The lowest [3,1]Pᵉ level of four electrons on a many-valley donor of charge 4, by projecting the repulsion

In an isotropic effective-mass model, four electrons with spin and valley labels are bound to a fixed charge Z = 4. In the continuum and in effective hartree, H = Σᵢ(pᵢ²/2 − 4/rᵢ) + Σᵢ<ⱼ 1/rᵢⱼ. The sector [3,1]Pᵉ has an orbital function of Young symmetry [3,1] (three electrons can share an orbital, but not four), L = 1 and even parity, with multiplets at E₁ ≤ E₂ ≤ …. Enclose E₁.

Bounds and ranges are rounded outwards (lower ends down, upper ends up), with the blocks' levels rounded down. The shares kept and each step's gap come from the printed numbers.

Without repulsion the orbitals lie at −8/n², and [3,1]Pᵉ begins with 1s²2p² at −20; 1s²2p3p (two levels) at −18.889. So E₁ ≥ −20. As Z → ∞ the lowest level becomes 1s²2p². The hydrogenic Slater integrals of 1s²2p², in units of Z, are F⁰ = 5/8 for 1s²; F⁰ = 59/243, G¹ = 112/2187 for 1s2p; F⁰ = 93/512, F² = 45/512 for 2p².

For a projector P on pair functions, Cauchy–Schwarz gives 1/r₁₂ ≥ P(P r₁₂ P)⁻¹P (Bazley). With a single function this replaces ⟨1/r₁₂⟩ by 1/⟨r₁₂⟩. At Z = 4 the six pairs of 1s²2p² [3,1]Pᵉ are:
pair | number | ⟨1/r₁₂⟩ | ⟨r₁₂⟩ | share kept
1s² [2]S | 1 | F⁰ = 2.500 | 0.5469 | 73%
1s2p [1,1]P° | 1 | F⁰ − G¹/3 = 0.9029 | 1.345 | 82%
1s2p [2]P° | 3 | F⁰ + G¹/3 = 1.039 | 1.277 | 75%
2p² [1,1]Pᵉ | 1 | F⁰ − F²/5 = 0.6563 | 1.805 | 84%
Summed over pairs, that keeps 5.48 of a repulsion of 7.18.

Let P cover all pairs from 1s, 2p, so that an electron outside this set feels no repulsion. Lower all omitted orbitals of each l to the first of them, written for instance ≥3p (Fox). This comparison Hamiltonian splits into blocks. The inner block, with all four in the set, has two states, starting at −14.519. The others have infinitely degenerate levels. Here are the lowest few, one for each symmetry of the core, which is named by its largest component:
1s² [2]S + ≥3p, ≥3p: −14.165 − 8/9 − 8/9 ≥ −15.943
1s²2p [2,1]P° + ≥3p: −14.659 − 8/9 ≥ −15.548
1s²2p [3]P° + ≥3p: −14.600 − 8/9 ≥ −15.489
1s2p [1,1]P° + ≥2s, ≥3p: −9.257 − 8/4 − 8/9 ≥ −12.146
The first undercuts −14.519, so E₁ ≥ −15.943.

Next we add hydrogenic shells or compact orbitals r^(l+j) exp(−8r), j = 0, 1, …, whose one-electron levels are also replaced by lower bounds. Compact (1,1) means one s and one p in all. At each step E₁ lies above the lesser of the two block columns, and below full CI in the same orbitals, all verified in interval arithmetic. Gaps are relative to 5.635, the best CI energy's rise above −20, and times leave out the integrals and the other moves.
step | added | states | inner block's lowest level | lowest other block | CI | gap | seconds | other moves tried, and their gaps
1 | 1s, 2p | 2 | −14.519 | [2]S + ≥3p, ≥3p at −15.943 | −12.824 | 55% | 0.1 | –
2 | 3p–4p, 3d–4d, 4f | 696 | −14.918 | [2,1]P° + ≥5p at −15.036 | −14.203 | 15% | 0.4 | compact (1,1): 47%
3 | compact (1,1) | 1394 | −14.610 | [2,1]P° + ≥5p at −14.729 | −14.268 | 8.2% | 0.5 | 5p–6p: 13%
4 | compact (2,2,1) | 4107 | −14.482 | [2,1]P° + ≥5p at −14.604 | −14.333 | 4.8% | 0.9 | 5p–6p: 6.0%
5 | 5p–6p | 8188 | −14.480 | [2,1]P° + ≥7p at −14.447 | −14.334 | 2.6% | 1.6 | compact (3,3,2,1): 3.6%
6 | compact (3,3,2,1) | 22075 | −14.434 | [2,1]P° + ≥7p at −14.403 | −14.357 | 1.4% | 4.3 | 7p: 2.6%
7 | compact (5,4,3,2) | 52787 | −14.414 | [2,1]P° + ≥7p at −14.384 | −14.365 | 0.87% | 9.7 | 7p: 1.4%
Step 2 moves the limiting block's ≥3p to ≥5p for two electrons, worth 8(1/9 − 1/25 + 1/9 − 1/25) = 1.14, and the bound, now set by [2,1]P° + ≥5p, gains 0.907. Step 5 moves the limiting block's ≥5p to ≥7p, worth 8(1/25 − 1/49) = 0.157, and the bound, now set by the inner block, gains 0.124. Thus −14.414 ≤ E₁ ≤ −14.365, from step 7.

These diagnostics are uncertified, and use unrounded values. The last CI state's repulsion of 4.11 comes mainly from the pair symmetries below. The fourth column is the share that the projection misses in each step's own CI state, or a dash if that has no such pairs. The last is how far the lowest inner level, whichever state that then is, falls if this symmetry's repulsion is dropped.
symmetry | pairs | repulsion | missed at steps 1–7 | fall
[2]S | 1.00 | 2.19 | 27%, 26%, 6.3%, 2.8%, 2.8%, 1.9%, 1.5% | 2.31
[2]P° | 2.96 | 1.20 | 25%, 2.3%, 1.7%, 1.1%, 1.1%, 0.72%, 0.50% | 1.94
[1,1]P° | 1.00 | 0.454 | 18%, 2.4%, 1.7%, 1.1%, 1.1%, 0.66%, 0.35% | 0.947
[1,1]Pᵉ | 0.99 | 0.249 | 16%, 0.89%, 0.85%, 0.78%, 0.76%, 0.68%, 0.61% | 0.293
[2]D | 0.02 | 0.00840 | 24%, 5.2%, 5.0%, 4.3%, 4.3%, 3.3%, 2.3% | 0.417
[1,1]D | 0.01 | 0.00287 | –, 5.3%, 5.1%, 4.5%, 4.5%, 3.5%, 2.5% | 0.0139
In all 0.043 is missed, 78% of it in [2]S pairs, against a last gap of 0.049. Traces aside, the CI state (in brackets, the inner block's) has 1.997 (1.998) s, 1.988 (1.989) p and 0.014 (0.013) d electrons, and in unscreened orbitals it includes 47% (49%) 1s²2p3p, 29% (27%) 1s²3p², 13% (15%) 1s²2p² and 4.3% (4.1%) 1s²2p4p.

A core with L = 0 and even parity can't couple with a free electron to Pᵉ. Separate bounds on the levels of three electrons put the start of the [3,1]Pᵉ continuum in [−14.188, −14.179]. So E₁ is bound by 0.177 to 0.235. With the inner block's next level in place of its lowest, the best step gives only E₂ ≥ −14.384, which proves no gap above E₁.

Beyond first order, Δ = E₁ + (5/4)Z² − 1.79440Z lies in [−1.592, −1.542]. Projection and CI at other charges give:
Z = 6 (1s, 2p–3p, 3d + 25 compact): E₁ in [−35.856, −35.783], Δ in [−1.623, −1.549]
Z = 10 (1s, 2p–3p + 25 compact): E₁ in [−108.782, −108.582], Δ in [−1.726, −1.526]